Hydrogen in a hard sphere with a field gradient and a magnetic field

In atomic units and without spin, H = ½(p + A)² − 1/r + 0.09(2z² − x² − y²), with A = 0.25(−y, x, 0), in the continuum ball r < 4, with ψ = 0 at its wall. Enclose E, the lowest level with L_z = −1 and even parity in z. Levels are counted within that sector.

Bounds are rounded outwards (lower ones and floors down, upper ones up). Gaps come from the printed numbers.

Split off U = 0.09(2z² − x² − y²) + 0.03125(x² + y²), which is at least −1.44 in the ball. The rest, including 0.25L_z, separates, and local energies bound its first levels:
level | orbital | at least | with U = −1.44
1 | 2p | −0.1065 | −1.5465
2 | 4f | 0.8930 | −0.5470
3 | 3p | 1.0115 | −0.4285
4 | 6h | 2.1369 | 0.6969
5 | 5f | 2.6723 | 1.2323

Try f = r(4 − r)Y(1, −1), where Y(ℓ, m) are normalized spherical harmonics with Condon–Shortley signs.
  (2z² − x² − y²)Y(1, −1) = r²[−(2/5)Y(1, −1) + (6√14/35)Y(3, −1)], and ⟨r²⟩ = 20/3.
  (x² + y²)Y(1, −1) = r²[(4/5)Y(1, −1) − (2√14/35)Y(3, −1)], and ⟨r²⟩ = 20/3.
With ⟨½p²⟩ = 21/32 and ⟨1/r⟩ = 7/16, E ≤ 0.65625 − 0.4375 − 0.25 − 0.24 + 1/6 ≤ −0.1045, and the variance is 0.2907. Temple's bound E ≥ ⟨H⟩ − variance/(ρ − ⟨H⟩) needs a floor ρ under level 2 but above ⟨H⟩, and −0.5470 is too low.

To raise it, replace U by sU − 1.44(1 − s), so that every level rises with s. A floor ρ for one level then stays valid at larger s. There, each negative root of (H − ρ)v = μ(H − ρ)²v in a basis gives a floor ρ + 1/μ for one of the levels below (Lehmann). With 56 polynomials, and each s chosen beforehand from their Ritz values:
s | floor used | new floors, from level 1 | seconds, given the matrices
0.25 | 1.2323 for level 5 | −1.2061, −0.1522, −0.0274, 1.1740 | 0.004
0.9 | 1.1740 for level 4 | −0.3596, 0.6715, 1.1465 | 0.003
1 | 1.1465 for level 3 | −0.2335, 0.7960 | 0.003
With ρ = 0.7960 as the floor for level 2, the single function f gives E ≥ −0.10458 − 0.2907/0.9006 ≥ −0.43. Four orthogonal functions, each normalized, do better:
function | row of H | row of H² | coefficient
r(4 − r)Y(1, −1) | −0.1046, 0.2806, 0.3762, 0 | 0.3016, 0.7927, 0.6678, 0.4957 | 50
r(4 − r)(r − 5/2)Y(1, −1) | 0.2806, 1.1617, 0.2914, 0.2799 | 0.7927, 3.7261, 1.2868, 2.1001 | −9
r³(4 − r)Y(3, −1) | 0.3762, 0.2914, 1.6112, 0.9252 | 0.6678, 1.2868, 4.9543, 9.4215 | −8
r³(4 − r)(r − 3)Y(3, −1) | 0, 0.2799, 0.9252, 3.9630 | 0.4957, 2.1001, 9.4215, 33.6377 | 2
That mixture has ⟨H⟩ ≈ −599.6547/2649 ≈ −0.2264, ⟨H²⟩ ≈ 167.1177/2649 ≈ 0.0631 and variance 0.0118, so −0.238 ≤ E ≤ −0.226.

Lehmann's lower bound is Temple's for the best mixture. Here it and Ritz's upper bound use polynomials in r, x, y and z that vanish at the wall, and Δ ≈ 1.03 is the distance to level 2.
degree | functions | Lehmann from 0.7960 | Ritz | gap/Δ | seconds, given the matrices
2 | 1 | −0.43 | −0.10 | 0.32 | 0.003
3 | 2 | −0.27 | −0.16 | 0.11 | 0.004
4 | 4 | −0.244 | −0.218 | 0.025 | 0.004
5 | 6 | −0.2358 | −0.2299 | 0.0057 | 0.004
6 | 9 | −0.2337 | −0.2325 | 0.0012 | 0.004
8 | 16 | −0.233449 | −0.233419 | 2.9e-5 | 0.004
10 | 25 | −0.23344528 | −0.23344450 | 7.6e-7 | 0.004
The first floor, −0.5470, is below E itself.

The best function has ⟨2z² − x² − y²⟩ ≈ −3.81 (f has −2.67) and ⟨x² + y²⟩ ≈ 5.10 (f has 5.33), and its largest weights are 0.9518 on Y(1, −1), 0.0468 on Y(3, −1), 0.0013 on Y(5, −1), 2.0e-5 on Y(7, −1) and 1.8e-7 on Y(9, −1) (uncertified).

Scaling the applied fields:
factor | steps in s | level 2's floor before | after | lower | upper
0.1 | 1 | 0.9740 | 1.0740 | 0.099951 | 0.099952
0.3 | 1 | 0.6360 | 1.0625 | 0.014602 | 0.014603
0.7 | 2 | −0.0400 | 0.8950 | −0.139771 | −0.139769
1 | 3 | −0.5470 | 0.7960 | −0.233446 | −0.233444
1.3 | 4 | −1.0540 | 0.7228 | −0.303068 | −0.303067